A one-dimensional cluster A₄B with contact forces

The real line holds four bosons A of mass 4 and one particle B of mass 3. H = Σpᵢ²/2mᵢ + Σgᵢⱼδ(xᵢ − xⱼ) over ten pairs (ħ = 1), where g(AA) = −1 and g(AB) = −3. Is A₄B stable, and where is the bottom E of its spectrum?

Decimal bounds, including those on the margin of stability, are rounded outwards (lower ones down, upper ones up). Percentages come from the printed bounds.

A pair of reduced mass μ has the cusp exp(−κ|x|), with κ = −μg: κ(AA) = 1 × 2 = 2 and κ(AB) = 3 × 12/7 = 36/7. So A₂ is bound at −½ × 2 × 1 = −1 and AB is bound at −½ × 36/7 × 3 = −54/7.

Hall–Post: the internal kinetic energy is the sum of the pairs' relative ones with weights (mᵢ + mⱼ)/19, and each weight divides that pair's energy. That gives E ≥ −6 × 1/(8/19) − 4 × (54/7)/(7/19) = −19209/196 ≥ −98.0052.

Barta: E is at least the least Hψ/ψ of any positive ψ. The product ψ of the ten cusps cancels every δ, and decays in each gap at the rate a = Σκ of the pairs spanning it. With vᵢ = −∂ᵢ ln ψ/mᵢ, the three orderings up to reflection have
ordering | a | v | Hψ/ψ = −Σ½mv² | probability
AAAAB | 78/7, 128/7, 150/7, 144/7 | −39/14, −25/14, −11/14, 3/14, 48/7 | −1521/98 − 625/98 − 121/98 − 9/98 − 3456/49 = −4594/49 | 208/817
AAABA | 78/7, 128/7, 150/7, 78/7 | −39/14, −25/14, −11/14, 24/7, 39/14 | −1521/98 − 625/98 − 121/98 − 864/49 − 1521/98 = −394/7 | 384/817
AABAA | 78/7, 128/7, 128/7, 78/7 | −39/14, −25/14, 0, 25/14, 39/14 | −1521/98 − 625/98 − 625/98 − 1521/98 = −2146/49 | 225/817
The least value, in AAAAB, proves E ≥ −4594/49 ≥ −93.7552. The probabilities go as 1/Πa, halved for AABAA with no separate mirror image, and averaging gives E ≤ −18778/301 ≤ −62.3853.

The v need not be a gradient. Squaring ∂ᵢ + mᵢvᵢ proves E ≥ −max Σ½mv² whenever the separation speeds of two neighbours, before and after their exchange, add up to at least −2g: 2 for AA and 6 for AB. The optimum rounds to this, with v reversed and negated in mirror images.
ordering | v | Σ½mv²
AAAAB | −2.54, −1.54, −0.54, 0.46, 5.55 | 64.85655
AAABA | −2.92, −1.92, −0.92, 2.78, 3.69 | 64.9432
AABAA | −3.3, −2.3, 0, 2.3, 3.3 | 64.72
In AAABA, for instance, AA has 2 × 1 = 2, AB has 3.7 + 2.3 = 6 with AABAA and BA has 0.91 + 5.09 = 6 with AAAAB. Hence E ≥ −64.9432.

For an upper bound, let the rate in a gap depend freely on the two groups that it separates: a = 12.4 for A–A₃B, 17.9 for B–A₄, 19.5 for A₂–A₂B and 21.4 for AB–A₃.
ordering | probability | v | Σ½mv² | contacts Σga
AAAAB | 0.3091 | −3.1, −1.775, −0.475, 0.875, 179/30 | 80.91 | −12.4 − 19.5 − 21.4 − 53.7 = −107
AAABA | 0.4461 | −3.1, −1.775, −0.475, 3, 3.1 | 58.69 | −12.4 − 19.5 − 64.2 − 37.2 = −133.3
AABAA | 0.2448 | −3.1, −1.775, 0, 1.775, 3.1 | 51.04 | −12.4 − 58.5 − 58.5 − 12.4 = −141.8
The unrounded entries give E ≤ −63.5678, and sums of 3, 8 and 24 such functions, with identical particles told apart and then symmetrized, give −63.8636, −63.9599 and −64.0020 (13 s).

Against E ≤ −64.0020, relative gaps are 53% for Hall–Post, 46% for Barta and 1.3% for the unrounded v, whose bound is −64.8634 (10 ms). Uncertified, the optimum's multipliers (and the trial state) give probability 0.417 (0.437) to AAABA, 0.369 (0.329) to AAAAB and 0.214 (0.234) to AABAA, while ⟨δ⟩ is 5.87 (6.04) for AA and 7.88 (7.65) for AB.

The same bound on the fragments gives thresholds of at least −39.2899 for A + A₃B, at least −21.5506 for A₂ + A₂B, −82/7 for AB + A₃ and −10 for B + A₄. So A₄B is stable, by at least 24.7121, or about 39% of |E|.